Frustrating spins 1/2 on a polyhedron of 6 triangles, 2 quadrilaterals and 2 pentagons

All 10 sites have spin s = 1/2. H = Σ J Sᵢ·Sⱼ over 18 bonds:
J = 1 on 1–2, 1–4, 1–5, 2–3, 3–4, 3–9, 5–7, 6–7, 6–10, 7–8, 8–10, 9–10
J = x on 2–8, 2–9, 4–5, 4–6, 5–6, 8–9
As x rises from 0, bound the first point x* at which the ground state's total spin changes.

Bounds are rounded outwards (lower ones down, upper ones up), and the intercepts and slopes of the states' lines are rounded up. Percentages come from the printed bounds.

Write H = A + xB. For x ≤ 0, Lieb–Mattis applies to the sublattices {1,3,7,10} and {2,4,5,6,8,9}, of spins 4×1/2 = 2 and 6×1/2 = 3, so S = 1. Let E be the lowest energy with S = 1, and F that of the other 5 sectors. Certified diagonalization (<0.1 s) gives, at x = 0:
S | multiplets | energy ≥ | slope ⟨B⟩ ≤
0 | 42 | −4.246 | −0.143
1 | 90 | −4.807 | 1.070
2 | 75 | −3.564 | 1.198
3 | 35 | −1.809 | 1.247
4 | 9 | 0.499 | 1.501
The one sector left out has energy ≥ 2.999.

Split B into solvable pieces, with S(…) summing spins:
  0.5 S(2,8,9)² ≥ 0.5×(1/2)×(3/2) = 0.375; likewise S(4,5,6)²
Subtract the squares' s(s+1) terms, 3×0.75 = 2.25. So B ≥ 2×0.375 − 2.25 = −1.5. By Weyl, F ≥ −4.246 − 1.5x while E's state at x = 0 gives E ≤ −4.806 + 1.07x, so x* ≥ 0.56/2.57 ≥ 0.217.

E and F are concave, so they lie above their chords and below their states' lines ⟨A⟩ + x⟨B⟩. The spin holds while one of E's lines is under F's chords, and has changed once one of F's lines is under E's chords. A coarse scan first finds the spin changed at x = 0.5, so start there.
x = 0.5: E ≥ −4.385 with line −4.629 + 0.49x, and F ≥ −4.504 (S = 0) with line −4.117 − 0.772x.
  −4.629 + 0.49x minus F's chord is −0.383 at 0 and 0.12 at 0.5, so x* ≥ 0.5×0.383/0.503 ≥ 0.380.
  −4.117 − 0.772x minus E's chord is 0.69 at 0 and −0.118 at 0.5, so x* ≤ 0.5×0.69/0.808 ≤ 0.427.
x = 0.4: E ≥ −4.444 with line −4.714 + 0.677x, and F ≥ −4.43 (S = 0) with line −4.153 − 0.69x.
  [0, 0.4] is safe: at worst, at 0.4, −4.443 < −4.430.
  −4.714 + 0.677x minus F's chord is −0.0132 at 0.4 and 0.1285 at 0.5, so x* ≥ 0.4 + 0.1×0.0132/0.1417 ≥ 0.4093.
  −4.153 − 0.69x minus E's chord is 0.015 at 0.4 and −0.113 at 0.5, so x* ≤ 0.4 + 0.1×0.015/0.128 ≤ 0.4118.
x = 0.413: E ≥ −4.435 with line −4.7056 + 0.6555x, and F ≥ −4.4391 (S = 0) with line −4.1493 − 0.7013x.
  −4.7056 + 0.6555x minus F's chord is −0.0134 at 0.4 and 0.0042215 at 0.413, so x* ≥ 0.4 + 0.013×0.0134/0.0176215 ≥ 0.4098.
  −4.1493 − 0.7013x minus E's chord is 0.01418 at 0.4 and −0.0039369 at 0.413, so x* ≤ 0.4 + 0.013×0.01418/0.0181169 ≤ 0.4102.

So 0.4098 ≤ x* ≤ 0.4102. The width is 0.098% of the lower end, and Weyl's bound reached 53% of that end. To first order in x, S = 0 would cross at (−4.246 + 4.807)/(1.07 + 0.143) ≈ 0.462. Classical spins start to cant near 0.222. Further diagonalization finds a ground state with S = 0 at x = 0.411, 0.5, 1, 1.5, 2, 3, 5 and 10.